Electron capture from He⁺ (n = 2) into F⁸⁺ (n = 7)

An electron in ℝ³ has H = −½Δ − 9/r_A − 2/r_B in atomic units, with A and B fixed R apart. In ξ = (r_A+r_B)/R and η = (r_B−r_A)/R, the level 7hσ of FHe¹⁰⁺ has axial angular momentum m = 0, one node in ξ and 5 nodes in η, and 8iσ has one more in η (the names are those of the united atom). How close do their energies E come for 13 ≤ R ≤ 20?

Bounds are rounded outwards (lower ones down, upper ones up). Percentages and the tables' bounds on the gap come from the printed numbers.

A's n = 7 parabolic state with n₁ = 1, n₂ = 5 has E ≈ −81/98 − 2/R − 28/(3R²) − 784/(27R³), and B's n = 2 state with n₂ = 0 has E ≈ −1/2 − 9/R + 27/(2R²) − 27/(2R³). To order 1/R these uncertified curves meet at 7/(16/49) = 21.4, and with all their terms at 17.2. Their combinations have 5 + 0 = 5 or 6 nodes in η.

With E = −2p²/R², 2r_Ar_B(H−E) is the sum of X = −∂(ξ²−1)∂ + p²(ξ²−1) − 11Rξ on ξ > 1 and Y = −∂(1−η²)∂ + p²(1−η²) − 7Rη on |η| < 1. Both levels use X's second eigenvalue α, with Y's sixth or seventh β. Those never coincide, so 7hσ and 8iσ can't cross. As α + β grows with p and vanishes at a level, the level is above a trial energy exactly when α + β > 0 there. On Laguerre and Legendre series, X and Y are diagonal plus a sum of squares. Dropping the squares beyond a cut gives exact floors under α and β, and zeroing the coefficients beyond it gives ceilings.
At R = 17.335 and p = 12.135, 7hσ has α ≤ −138.489 and β ≤ 138.469, so α + β ≤ −0.02, and 8iσ has α ≥ −138.49 and β ≥ 138.54, so α + β ≥ 0.05. In Y, 147.3(1−η²) − 121.3η crests at η = −0.41 with the value 172.3, 33.8 above 7hσ's β ≈ 138.5, so the electron has to tunnel from B to A.

At 17.335, cuts at N Laguerre and L Legendre terms give:
N | L | 7hσ | 8iσ | apart by at least | time
3 | 12 | [−2.35, −0.97] | [−1.70, −0.83] | overlap | 8 ms
3 | 14 | [−1.43, −0.97] | [−1.30, −0.90] | overlap | 8 ms
3 | 16 | [−1.038, −0.977] | [−1.013, −0.955] | overlap | 8 ms
4 | 18 | [−0.995, −0.979] | [−0.981, −0.976] | overlap | 9 ms
4 | 20 | [−0.9813, −0.9801] | [−0.9803, −0.9794] | overlap | 10 ms
5 | 23 | [−0.980288, −0.980281] | [−0.979597, −0.979591] | 0.000684 | 10 ms

From 13 to 20 the two trade places. The last column has each one's probability (uncertified) of being on B's side of the crest in Y's potential.
R | 7hσ | 8iσ | gap ≤ | on B
13 | [−1.128, −1.127] | [−1.056, −1.055] | 0.073 | 0.98, 0.04
17.25 | [−0.9823, −0.9822] | [−0.9809, −0.9808] | 0.0015 | 0.92, 0.08
17.3 | [−0.98102, −0.98101] | [−0.98018, −0.98017] | 0.00085 | 0.77, 0.23
17.335 | [−0.9802824, −0.9802823] | [−0.9795921, −0.9795920] | 0.000691 | 0.47, 0.53
17.36 | [−0.97987, −0.97986] | [−0.97908, −0.97907] | 0.00080 | 0.25, 0.75
17.4 | [−0.9794, −0.9793] | [−0.9782, −0.9781] | 0.0013 | 0.09, 0.91
20 | [−0.955, −0.954] | [−0.920, −0.919] | 0.036 | <0.01, >0.99

A table says nothing between its rows, but the product RE falls as R grows, by the virial theorem. So on a stretch [x, y] the gap is at least (y × 8iσ's floor at y − x × 7hσ's ceiling at x)/y. For instance,
on [19.32, 20], (19.32×0.959 − 20×0.92)/20 ≥ 0.00639;
on [18.82, 19.32], (18.82×0.964 − 19.32×0.934)/19.32 ≥ 0.00505;
on [18.45, 18.82], (18.45×0.967 − 18.82×0.945)/18.82 ≥ 0.00298;
on [17.3381, 17.3443], (17.3381×0.98022 − 17.3443×0.97941)/17.3443 ≥ 0.000459;
on [17.332, 17.3381], (17.332×0.98033 − 17.3381×0.97954)/17.3381 ≥ 0.000445;
on [17.3259, 17.332], (17.3259×0.98045 − 17.332×0.97965)/17.332 ≥ 0.000454;
on [14.05, 14.88], (14.05×1.083 − 14.88×1.016)/14.88 ≥ 0.00659;
on [13, 14.05], (13×1.127 − 14.05×1.032)/14.05 ≥ 0.0107.
44 stretches prove a gap of at least 0.000400, 75 stretches (1.1 s) prove 0.000630, and 150 stretches (2.1 s) prove 0.000680. So the least gap is in [0.000680, 0.000691], which fixes it to 1.6%; its top end is 0.14% of He⁺'s n = 2 binding energy.

The slopes of the two series differ by 7/R² − 45.7/R³ − 46.6/R⁴ = 0.0140 at R = 17.3. With that, Landau–Zener theory (no bound) gives even odds of capture in one passage at the radial speed π(0.000691)²/(2 ln 2 × 0.0140) = 7.7×10⁻⁵.